The saturation field of the Hubbard model with correlated hopping on a two-dimensional net with 8-rings and three sites per cell

Spin-½ electrons move on an infinite two-dimensional lattice with sites A, B and C in each cell. Each cell's bonds, with the far end's cell offset in brackets, are of two types:
  α: A–C, A–C(1,0)
  β: B–C, B–A(0,1)
Coordination numbers are 3 for A and C, and 2 for B.

  H = Σ_bonds [−t T_ij + κ(X_ij + X_ji)] + Σ_sites U d_i,

with T_ij = Σ_σ (c†_iσ c_jσ + h.c.), n_i = n_i↑ + n_i↓, d_i = n_i↑ n_i↓ and X_ij = Σ_σ (c†_iσ c_jσ + h.c.) n_i,−σ. Here t = 1, κ = 0.2 and U = 3. There is n = 1 electron per site. A field adds −ω times the total Sᶻ. What is the least ω = ω_c at which the state with all spins up is a ground state?

Bounds are rounded outwards (lower ones down, upper ones up), and Lanczos's values of Δ up. Percentages come from the printed bounds.

A lower bound on ω_c. The polarized state cannot hop, and is an eigenstate of H with energy 0 per site. If one flipped spin changes H by Δ, a dilute gas of them wins for ω < −Δ. Apply 2 S⁻_A + S⁻_B − 2 S⁻_C, summed over the cells R with phase exp(ik·R) at k = (0, π). Lanczos's recursion from this state has the diagonal elements 0, 3, 38907/12985, ≈3.0052, ≈2.9973 and squared couplings 64/9, 5194/1125, ≈4.4156, ≈5.9647. Numbers marked ≈ are rounded from exact fractions, which the later steps use. Two vectors give Δ = 1.5 − √(2.25 + 64/9) ≤ −1.5595, and further ones −1.8337, −1.8994 and −1.9266.
A larger basis has every configuration, up to translation, that H reaches in a few steps from a flip within one site. With 121 of them, the lowest Δ is about −1.775 at k = (0, 0), −1.868 at (0, π/2), −1.935 at (0, π), −1.574 at (2π/3, −2π/3), −1.698 at (2π/3, 2π/3), −1.471 at (π, 0) and −1.473 at (π, π/2). At k = (0, π) the proved bounds are:
steps | configurations | ω_c is at least
1 | 11 | 1.5608
2 | 25 | 1.8342
3 | 49 | 1.8998
4 | 81 | 1.9278
6 | 169 | 1.9382
9 | 361 | 1.9396
Going on to 625 configurations adds nothing at this precision.
The flip can also fall apart. A hole at k = (0, π) changes H by at most −2.7320, and a distant down electron at k = (0, 0) by at most 1.3608, so ω_c ≥ 1.3712, which is no better.

An upper bound. Spread the terms of one cell of H − ωSᶻ − μ Σ n_i over equivalent places in a cluster operator h, or in several (I, II, …). The whole is then a positive sum of symmetric copies of these, so if all spins up is lowest in each, it is an exact ground state. The table has the least ω for which this was proved, with each type of term's total shared equally and with the shares optimized. In equal sharing, each of several clusters counts once for every symmetric copy that it has per cell. The equivalent sites are A ~ C. Sites are named by position, so B10 is site B of cell (1,0).
row | sites | bonds | equal weights | optimized | excess over 1.9396 | seconds
(a) | B00 C00; A00 C00 | 1β; 1α | 3.529 | 3.086 | 59% | <0.1
(b) | A00 B00 C00 | 1α 1β | 2.994 | 2.785 | 44% | 0.1
(c) | A00 A10 B10 C10 | 2α 1β | 3.591 | 2.513 | 30% | 0.1
(d) | A00 B00 C00 B10 C10 | 2α 2β | 2.558 | 2.538 | 31% | 0.2
(e) | A00 A10 B10 C10 A11 | 2α 2β | 3.490 | 2.365 | 22% | 0.3
(f) | B00 A01 B01 C01 B11 C11 | 2α 3β | 2.647 | 2.405 | 24% | 0.8
(g) | A01 B10 A11 B11 C11 C21 | 3α 2β | 3.184 | 2.333 | 20% | 0.8
(h) | A00 B00 C00 A01 B10 C10 A11 | 2α 4β | 4.240 | 2.353 | 21% | 2
(i) | A01 B10 C10 A11 B11 C11 C21 | 3α 3β | 3.349 | 2.242 | 16% | 5

Row (a), with sites numbered from 1 as listed, has bonds β 12 in I and α 12 in II. At ω = 3.09 and μ = 1.721, take
  h on I = −2 T_12 + 0.4 X_12 + 0.4 X_21 + 0.156 d_2 + 3 d_1 − 0.299 n_2 − 1.721 n_1 − 2.06 Sᶻ_2 − 3.09 Sᶻ_1.
  h on II = −2 T_12 + 0.8(X_12 + X_21)/2 + 5.844(d_1 + d_2)/2 − 3.143(n_1 + n_2)/2 − 4.12(Sᶻ_1 + Sᶻ_2)/2.
All spins up has −4.595 and −5.203. With Sᶻ lower by ½, 1, 3/2, … the lowest levels exceed that by about 0.08, 0.004, 2.82, 5.15 on I; 0.60, 0.003, 2.66, 4.12 on II. So ω_c ≤ 3.09. The table's 3.086 has a separate certificate, not shown, with less rounded coefficients.

Row (b) has bonds α 13, β 23. At ω = 2.79 and μ = 1.701, take
  h = −2 T_13 − 2 T_23 + 0.278 X_13 + 0.522 X_31 + 0.4 X_23 + 0.4 X_32 + 0.519 d_1 + 5.481 d_3 + 3 d_2 − 0.163 n_1 − 3.239 n_3 − 1.701 n_2 − 2.136 Sᶻ_1 − 3.444 Sᶻ_3 − 2.79 Sᶻ_2.
All spins up has −9.288. The levels exceed that by about 0.10, 0.005, 1.42, 2.44, 5.90, 8.37. So ω_c ≤ 2.79. The table's 2.785 has a separate certificate.

Row (e) has bonds α 14 24, β 34 35. At ω = 2.37 and μ = 2.017, take
  h = −2(T_14 + T_24)/2 − 1.459 T_34 − 0.541 T_35 + 0.25(X_14 + X_24)/2 + 0.55(X_41 + X_42)/2 + 0.272 X_34 + 0.128 X_35 + 0.345 X_43 + 0.055 X_53 + 1.666(d_1 + d_2)/2 + 4.5 d_4 − 0.166 d_5 + 3 d_3 − 1.07(n_1 + n_2)/2 − 3.018 n_4 + 0.054 n_5 − 2.017 n_3 − 1.732(Sᶻ_1 + Sᶻ_2)/2 − 2.637 Sᶻ_4 − 0.371 Sᶻ_5 − 2.37 Sᶻ_3.
All spins up has −9.606. The levels exceed that by about 0.001, 0.003, 0.06, 0.25, 0.83, 1.01, 2.34, 2.95, 5.86, 7.11. So ω_c ≤ 2.37. The table's 2.365 has a separate certificate.

Row (g) has bonds α 15 35 36, β 23 45. At ω = 2.34 and μ = 2.031, take
  h = −0.848(T_15 + T_36)/2 − 1.152 T_35 − 2(T_23 + T_45)/2 + 0.079(X_15 + X_63)/2 + 0.521(X_35 + X_53)/2 + 0.2(X_36 + X_51)/2 + 0.4(X_23 + X_45)/2 + 0.4(X_32 + X_54)/2 + 0.244(d_1 + d_6)/2 + 5.756(d_3 + d_5)/2 + 3(d_2 + d_4)/2 − 0.194(n_1 + n_6)/2 − 3.868(n_3 + n_5)/2 − 2.031(n_2 + n_4)/2 − 0.72(Sᶻ_1 + Sᶻ_6)/2 − 3.96(Sᶻ_3 + Sᶻ_5)/2 − 2.34(Sᶻ_2 + Sᶻ_4)/2.
All spins up has −9.603. The levels exceed that by about 0.10, 0.004, 0.14, 0.24, 0.58, 0.79, 1.33, 1.51, 2.90, 3.61, 5.90, 7.02. So ω_c ≤ 2.34. The table's 2.333 has a separate certificate.

Row (i) is best, and equal weights reach only 2.558. Result: 1.9396 ≤ ω_c ≤ 2.242. So no larger complex can lie more than 0.3024 per flip below the best of the trial states. The upper bound comes from row (i), by a separate certificate that is not shown.